Blume–Emery–Griffiths model on the tetragonal lattice of chains, with J₁, J₂, J₃, K₁ and D

The infinite tetragonal lattice of chains consists of the integer points (x, y, z), with metric R² = 3x² + 3y² + z². Each site has a spin S = 0 or ±1, and H = Σ J SᵢSⱼ + Σ K Sᵢ²Sⱼ² + Σ D Sᵢ², counting each pair once, with couplings labelled by symmetry class.

class | R² | example | pairs per site
1 | 1 | (0,0,0) to (0,0,1) | 1
2 | 3 | (0,0,0) to (1,0,0) | 2
3 | 4 | (0,0,0) to (1,0,1), Δz = ±1 | 4

Bound the ground-state energy per site, E₀, for (J₁, J₂, J₃, K₁, D) = (−10, −4, 1, 8, 1), (5, 1, 1, 2, 1), (8, 4, 3, 8, 1) and (4, 1, −1, 2, 2).

With spatial averages Q = ⟨S²⟩, C = ⟨SᵢSⱼ⟩ and X = ⟨Sᵢ²Sⱼ²⟩, the energy per site is E = J₁C₁ + 2J₂C₂ + 4J₃C₃ + K₁X₁ + DQ. An inequality that holds in every state of a small cluster can be averaged over all the cluster's symmetry images. That makes it a linear constraint on these moments in any configuration, periodic or not. Below, a, b, c, … are the values on a cluster's sites, in order, and brackets give the classes of their pairs. Each step adds a constraint that the last optimum violates, and minimizes E again. The steps were picked from a wider search, with the final certificate known.

For (−10, −4, 1, 8, 1), E = Q − 10C₁ − 8C₂ + 4C₃ + 8X₁. Term by term, E ≥ −22 at the moments (Q, C₁, C₂, C₃, X₁) = (0, 1, 1, −1, 0).
On the pair a (0,0,0), b (1,0,0) [in class 2], the integer N = a−b has ⟨N⟩ = 0 and ⟨N²⟩ = 2Q − 2C₂, so N(N−1) ≥ 0 gives L₁ = Q − C₂ ≥ 0. It was −1 at the last optimum; now linear programming gives E ≥ −21 at (1, 1, 1, −1, 0).
On (0,0,0), (0,0,1) [in class 1], −ab + a²b² ≥ 0 in all 3² states, so L₂ = −C₁ + X₁ ≥ 0. It was −1; now E ≥ −13 at (1, 1, 1, −1, 1).
On the right triangle a (0,0,0), b (1,0,0), c (0,0,1) [ac in class 1; ab in 2; bc in 3], (3a−2b−c)(3a−2b−c−1) ≥ 0 gives L₃ = 7Q − 3C₁ − 6C₂ + 2C₃ ≥ 0. It was −4; now E ≥ −29/3 at (1, 0, 5/6, −1, 0).
On the sites of L₂, −a² − b² + a²b² ≥ −1 in all 3² states, so L₄ = 1 − 2Q + X₁ ≥ 0. It was −1; now E ≥ −23/3 at (1, 1, 1/3, −1, 1).
On the sites of L₃, (2a−b−c)(2a−b−c−1) ≥ 0 gives L₅ = 3Q − 2C₁ − 2C₂ + C₃ ≥ 0. It was −2/3; now E ≥ −11/2 at (1/2, 0, 1/4, −1, 0).
On (0,0,0), (1,0,1) [in class 3], a² + b² + 2ab ≥ 0 in all 3² states, so L₆ = Q + C₃ ≥ 0. It was −1/2; now E ≥ −27/5 at (3/5, 1/5, 2/5, −3/5, 1/5).
On the sites of L₃, a² + c² − ab − ac + bc − a²c² ≥ 0 in all 3³ states, so L₇ = 2Q − C₁ − C₂ + C₃ − X₁ ≥ 0. It was −1/5; now E ≥ −5 at (9/17, 1/17, 7/17, −9/17, 1/17).
The certificate is E + 5 = 5L₂ + L₃ + 5L₄ + 2L₇, in which no term is negative. From above, a search of periodic cells suggests S = +1 everywhere. Per cell SᵢSⱼ sums to 1 over 1, 2 over 2 and 4 over 4 pairs, and the moments are (1, 1, 1, 1, 1), so E₀ = −5.
Relative to the ordering energy (a uniformly random configuration’s energy minus this one’s), 38/9 + 5 = 83/9, the gap went 184%, 173%, 87%, 51%, 29%, 5.4%, 4.3%, 0, and dropping one constraint reopens it to 27% (L₂), 5.4% (L₃), 51% (L₄) or 4.3% (L₇).

For (5, 1, 1, 2, 1), E = Q + 5C₁ + 2C₂ + 4C₃ + 2X₁. With L₁ to L₇, E ≥ −17/2 at (1/2, −1, −1, −1/2, 0).
On the sites of L₂, ab + a²b² ≥ 0 in all 3² states, so L₈ = C₁ + X₁ ≥ 0. It was −1; now E ≥ −8 at (1, −1, −1, −1, 1).
On the sites of L₃, a² + c² + ab + ac + bc − a²c² ≥ 0 in all 3³ states, so L₉ = 2Q + C₁ + C₂ + C₃ − X₁ ≥ 0. It was −2; now E ≥ −4 at (1, −1, 1, −1, 1).
The certificate is E + 4 = L₄ + 3L₈ + 2L₉ + (1 − Q) + 2(1 + C₃). Take S = −1 where z ≡ 0 mod 2; otherwise S = +1 (2-site cell). Per cell SᵢSⱼ sums to −2 over 2, 4 over 4 and −8 over 8 pairs, which matches the optimum, so E₀ = −4.
Relative to the ordering energy, 14/9 + 4 = 50/9, the gap went 81%, 72%, 0, and dropping one constraint reopens it to 18% (L₄), 27% (L₈) or 72% (L₉). For general couplings the multipliers are 4J₂ + K₁ − J₁ on L₄, J₁ − 2J₂ on L₈, 2J₂ on L₉, 2J₁ − 4J₂ − 2K₁ − D on (1 − Q) and 4J₃ − 2J₂ on (1 + C₃). Varying J₂ alone, the proof holds for 3/4 ≤ J₂ ≤ 5/4.

For (8, 4, 3, 8, 1), E = Q + 8C₁ + 8C₂ + 12C₃ + 8X₁. With L₁ to L₉, E ≥ −19/2 at (1/2, 0, −1/2, −1/2, 0).
On the sites of L₃, 2b² + 2ab + ac + 2bc + a²c² ≥ 0 in all 3³ states, so L₁₀ = 2Q + C₁ + 2C₂ + 2C₃ + X₁ ≥ 0. It was −1; now E ≥ −22/3 at (2/3, −1/3, 0, −2/3, 1/3).
On the sites of L₃, b² + c² + ab + ac + 2bc ≥ 0 in all 3³ states, so L₁₁ = 2Q + C₁ + C₂ + 2C₃ ≥ 0. It was −1/3; now E ≥ −6 at (2/3, −1/3, −1/3, −1/3, 1/3).
On the rectangle a (0,0,0), b (1,0,0), c (0,0,1), d (1,0,1), add these lines, whose means follow the arrows:
  a² + b² + c² + d² → 4Q
  2(ac + bd) → 4C₁
  2(ab + cd) → 4C₂
  2(ad + bc) → 4C₃
Over 3⁴ states the least sum is 0, so L₁₂ = Q + C₁ + C₂ + C₃ ≥ 0. It was −1/3; now E ≥ −11/2 at (1/2, 0, 0, −1/2, 0).
The certificate is E + 11/2 = (11/2)L₄ + 4L₆ + 8L₁₂ + (5/2)X₁. Take S = −1 at (0,0,0); S = +1 at (0,1,1); otherwise S = 0, with periods (0,0,2), (1,1,0), (1,−1,0) (4-site cell). Per cell SᵢSⱼ sums to 0 over 4, 0 over 8 and −8 over 16 pairs, which matches the optimum, so E₀ = −11/2.
Relative to the ordering energy, 38/9 + 11/2 = 175/18, the gap went 41%, 19%, 5.1%, 0, and dropping one constraint reopens it to 57% (L₄) or 5.1% (L₁₂). Dropping just L₆ costs nothing. The simpler choice of S = −1 where x + y ≡ 0 mod 2; otherwise S = +1 (2-site cell) has moments (1, 1, −1, −1, 1), so the certificate's nonzero term is X₁ = 1, and it lies (5/2)·1 = 5/2 above the lower bound.

For (4, 1, −1, 2, 2), E = 2Q + 4C₁ + 2C₂ − 4C₃ + 2X₁. With L₁ to L₁₂, E ≥ −6 at (0, 0, −1, 1, 0).
The certificate is E + 6 = 3L₈ + L₉ + (1 + C₂) + 5(1 − C₃). Take S = −1 where x + y + z ≡ 0 mod 2; otherwise S = +1 (2-site cell). Per cell SᵢSⱼ sums to −2 over 2, −4 over 4 and 8 over 8 pairs, and the moments are (1, −1, −1, 1, 1), so E₀ = −6.
Relative to the ordering energy, 20/9 + 6 = 74/9, dropping one constraint reopens the gap to 24% (L₈). Dropping just L₉ costs nothing. The simpler choice of S = 0 everywhere has moments (0, 0, 0, 0, 0), so the certificate's nonzero terms are 1 + C₂ = 1 and 1 − C₃ = 1, and it lies 1 + 5·1 = 6 above the lower bound.

The searches whose results were kept took 0.09 s, with candidate clusters and inequalities already listed.